The size of the ground state of a harmonic trap with a Gaussian dimple, from energies alone

In the continuum in three dimensions, H = −½∇² + V(r) (ħ = 1, unit mass), with V(r) = r²/2 − 20e^(−2r²). Without its wavefunction, bound the ground state's kinetic energy ⟨T⟩, ⟨r²⟩, ⟨1/r⟩, the density at the origin, and the polarizability α, defined by the second-order shift −½αF² under a potential Fz. Each gap is relative to the middle of its interval.

Bounds are rounded outwards (lower ones down, upper ones up), and the least transition energy Δ is rounded down. Gaps and other percentages come from the printed numbers.

Validated node counts give −8.43977 < E < −8.439769 for the ground state, and put the lowest p level above −2.289253. So every dipole transition costs at least Δ = 6.15051. The Thomas–Reiche–Kuhn sum Σ(Eₙ − E)|⟨n|z|0⟩|² = 0.5 then gives ⟨r²⟩ ≤ 1.5/Δ ≤ 0.24389 and ⟨T⟩ ≥ 3Δ/4 ≥ 4.6128 (Bertlmann–Martin).

For any f, the ground-state energy E(δ) of H + δf is concave in δ, with slope ⟨f⟩ at 0. So ⟨f⟩ lies between (E(δ) − E)/δ and (E − E(−δ))/δ, which need only lower bounds on E(±δ) and the upper bound on E. A numerical wavefunction was used to choose the size of δ, but any δ gives valid bounds.

For f = T, which changes the mass:
δ | E(δ) above | lower | E(−δ) above | upper | gap
0.1 | −7.9800 | 4.59 | −8.9342 | 4.95 | 7.5%
0.02 | −8.345195 | 4.728 | −8.535724 | 4.798 | 1.5%
0.004 | −8.420746 | 4.755 | −8.458849 | 4.770 | 0.31%

For f = r², H − δf is unbounded below at the larger δ, which gives no upper bound:
δ | E(δ) above | lower | E(−δ) above | upper | gap
2 | −7.97716 | 0.2313 | none | none | open
0.4 | −8.344452 | 0.2382 | −8.536703 | 0.2424 | 1.7%
0.08 | −8.420582 | 0.23983 | −8.459023 | 0.24068 | 0.35%

For f = 1/r:
δ | E(δ) above | lower | E(−δ) above | upper | gap
0.2 | −7.86337 | 2.881 | −9.03109 | 2.957 | 2.6%
0.04 | −8.323313 | 2.911 | −8.556824 | 2.927 | 0.55%
0.008 | −8.416431 | 2.9172 | −8.463133 | 2.9205 | 0.11%

For f = V′ = r + 80r e^(−2r²):
δ | E(δ) above | lower | E(−δ) above | upper | gap
0.01 | −8.231711 | 20.805 | −8.647973 | 20.821 | 0.077%
0.002 | −8.398147 | 20.8110 | −8.481399 | 20.8150 | 0.019%
0.0004 | −8.431445 | 20.8100 | −8.448096 | 20.8175 | 0.036%

From ⟨T⟩ ≤ 4.77, Heisenberg's inequality gives ⟨r²⟩ ≥ 1.125/⟨T⟩ ≥ 0.23584, and its Coulomb version gives ⟨1/r⟩ ≤ √(⟨T⟩/0.5) ≤ 3.0887. The first is exact for a Gaussian and the second for an exponential. At the uncertified true values, ⟨T⟩ ≈ 4.7629, ⟨r²⟩ ≈ 0.24026 and ⟨1/r⟩ ≈ 2.9189, these two inequalities miss by 1.7% and 5.7%, while the sum rule misses ⟨r²⟩ by 1.5% and ⟨T⟩ by 3.2%.

Altogether 0.23983 ≤ ⟨r²⟩ ≤ 0.24068. Since α = 2Σ|⟨n|z|0⟩|²/(Eₙ − E), Cauchy–Schwarz with the sum rule gives α ≥ ⟨r²⟩²/2.25 ≥ 0.02556 (Kirkwood), and replacing each denominator by Δ gives α ≤ 2⟨r²⟩/(3Δ) ≤ 0.02609. By Schwinger's identity, |ψ(0)|² = ⟨V′⟩/(2π) is between 3.31217 and 3.31282.

The same steps for other parameters, each with its own small δ:
- V = r²/2 − 5e^(−2r²) has Δ = 2.0112 and 1.508 ≤ ⟨T⟩ ≤ 1.653, so 0.6805 ≤ ⟨r²⟩ ≤ 0.7459, which miss the uncertified 0.71676 by 5.1% and 4.1%. Concavity gives ⟨r²⟩ ≥ 0.7152, so 0.227 ≤ α ≤ 0.248.
- V = r²/2 − 5e^(−8r²) has Δ = 1.23 and 0.9225 ≤ ⟨T⟩ ≤ 0.9898, so 1.136 ≤ ⟨r²⟩ ≤ 1.22, which miss the uncertified 1.1990 by 5.3% and 1.8%. Concavity gives ⟨r²⟩ ≥ 1.196, so 0.635 ≤ α ≤ 0.662.
- V = r²/2 − 20e^(−0.5r²) has Δ = 3.959 and 2.969 ≤ ⟨T⟩ ≤ 2.984, so 0.3770 ≤ ⟨r²⟩ ≤ 0.3789, which miss the uncertified 0.37836 by 0.36% and 0.14%. Concavity gives ⟨r²⟩ ≥ 0.3777, so 0.0634 ≤ α ≤ 0.0639.
- V = r²/2 − 20e^(−8r²) has Δ = 3.8291 and 2.871 ≤ ⟨T⟩ ≤ 4.687, so 0.2400 ≤ ⟨r²⟩ ≤ 0.3918, which miss the uncertified 0.29232 by 18% and 34%. Concavity gives ⟨r²⟩ ≥ 0.2899, so 0.0373 ≤ α ≤ 0.0683.